The low levels of the bare nuclei of BeH₂ with one electron, BeH₂⁵⁺

Nuclei 1–3, of charges 1, 4, 1, are fixed in the xy plane with R₁₂ = 2.5, R₂₃ = 2.5 and an angle of 120° at 2, which the x axis bisects. An electron in ℝ³, at distances r₁, r₂, r₃ from them, has H = −½Δ − 1/r₁ − 4/r₂ − 1/r₃ in atomic units. Which levels lie below −2.42, and in what order?

Bounds are rounded outwards (lower ones down, upper ones up), with the filled levels and the nuclear repulsion rounded down. Gaps come from the printed bounds, as does the estimate's percentage error, which is rounded down.

The point group C₂v makes the sites within {1,3} equivalent. Its 4 symmetry sectors are named here by a function that belongs to each, about the centroid, (s) being the invariant one. The second level of (s) is called 2(s). One s orbital on each of the 3 sites spans 2×(s) and (y), and the 9 p orbitals span 3×(s), 3×(y), 2×(z) and (yz).

Charge 4 alone has shells at −8, −2 and −8/9, and the others add −0.800 at its site. First-order perturbation theory within each shell is uncertified, and its states, described in brackets, needn't resemble the true ones. Matched to each sector's levels by rank, it puts 1(s) (1s) near −8.800, 2(s) (mostly 2s) near −2.907, 1(y) (2p) near −2.854, 1(z) (2p) near −2.752 and 3(s) (mostly 2p) near −2.674.

By Birman–Schwinger, the levels below −(2.2)²/2 are as many as the eigenvalues above 2.2 of Σ ZᵢPᵢₙ/n, where Zᵢ is site i's charge and Pᵢₙ projects on its shell n of Sturmians (hydrogen orbitals with exponent 2.2) in the inner product of −½Δ + 2.42. Past shell N, replacing 1/n by 0 can only lower that count, and by 1/(N+1) only raise it. The larger count is finite once 6/(N+1) < 2.2, from N = 2 on. Interval arithmetic gives these numbers of levels in each sector, and of states in all:
N | (s) | (y) | (z) | others | states | time
2 | 1–4 | 0–2 | 0–1 | 0 | 1–7 | 30 ms
3 | 2–4 | 0–2 | 0–1 | 0 | 2–7 | 30 ms
4 | 2–3 | 1 | 0–1 | 0 | 3–5 | 40 ms
6 | 3 | 1 | 1 | 0 | 5 | 60 ms
So exactly 5 states, not counting spin, lie below −2.42.

Moving the exponent from 2.2 until a count changes encloses each level E.
level | N=4 (0.1 s) | N=8 (0.3 s) | N=15 (7.2 s) | functions | last gap/(−E)
1(s) | [−9.69, −8.01] | [−9.03, −8.48] | [−8.86, −8.72] | 1052 | 2%
2(s) | [−3.16, −2.71] | [−3.00, −2.87] | [−2.952, −2.922] | 1052 | 1%
3(s) | [−2.93, −2.28] | [−2.74, −2.61] | [−2.697, −2.667] | 1052 | 1%
1(y) | [−3.06, −2.49] | [−2.909, −2.855] | [−2.8949, −2.8879] | 988 | 0.2%
1(z) | [−2.94, −2.37] | [−2.779, −2.711] | [−2.7614, −2.7528] | 868 | 0.3%
Of 7 pairs of levels in different sectors, these columns order 2, 5 and 7. N = 15 proves 1(s) < 2(s) < 1(y) < 1(z) < 3(s).

The first excitation, to 2(s), costs between 5.76 and 5.94. Among the pairs of levels in different sectors that the first-order estimate orders, these bounds confirm 7 and reverse none. The estimate −2.854 for 1(y) is at least 1.1% too high. With 6 electrons, as in BeH₂ at this fixed geometry, dropping their repulsion and filling these levels bounds the total energy below by −2(8.86) − 2(2.952) − 2(2.895) + 3.430 (nuclear repulsion) ≥ −25.99.

With all lengths times 0.5, N = 15 gives 1(s) in [−9.622, −9.577], 2(s) in [−3.794, −3.780], 1(y) in [−3.8316, −3.8293], 1(z) in [−3.3192, −3.3176] and 3(s) in [−3.145, −3.132]. So on the way 2(s) crosses 1(y).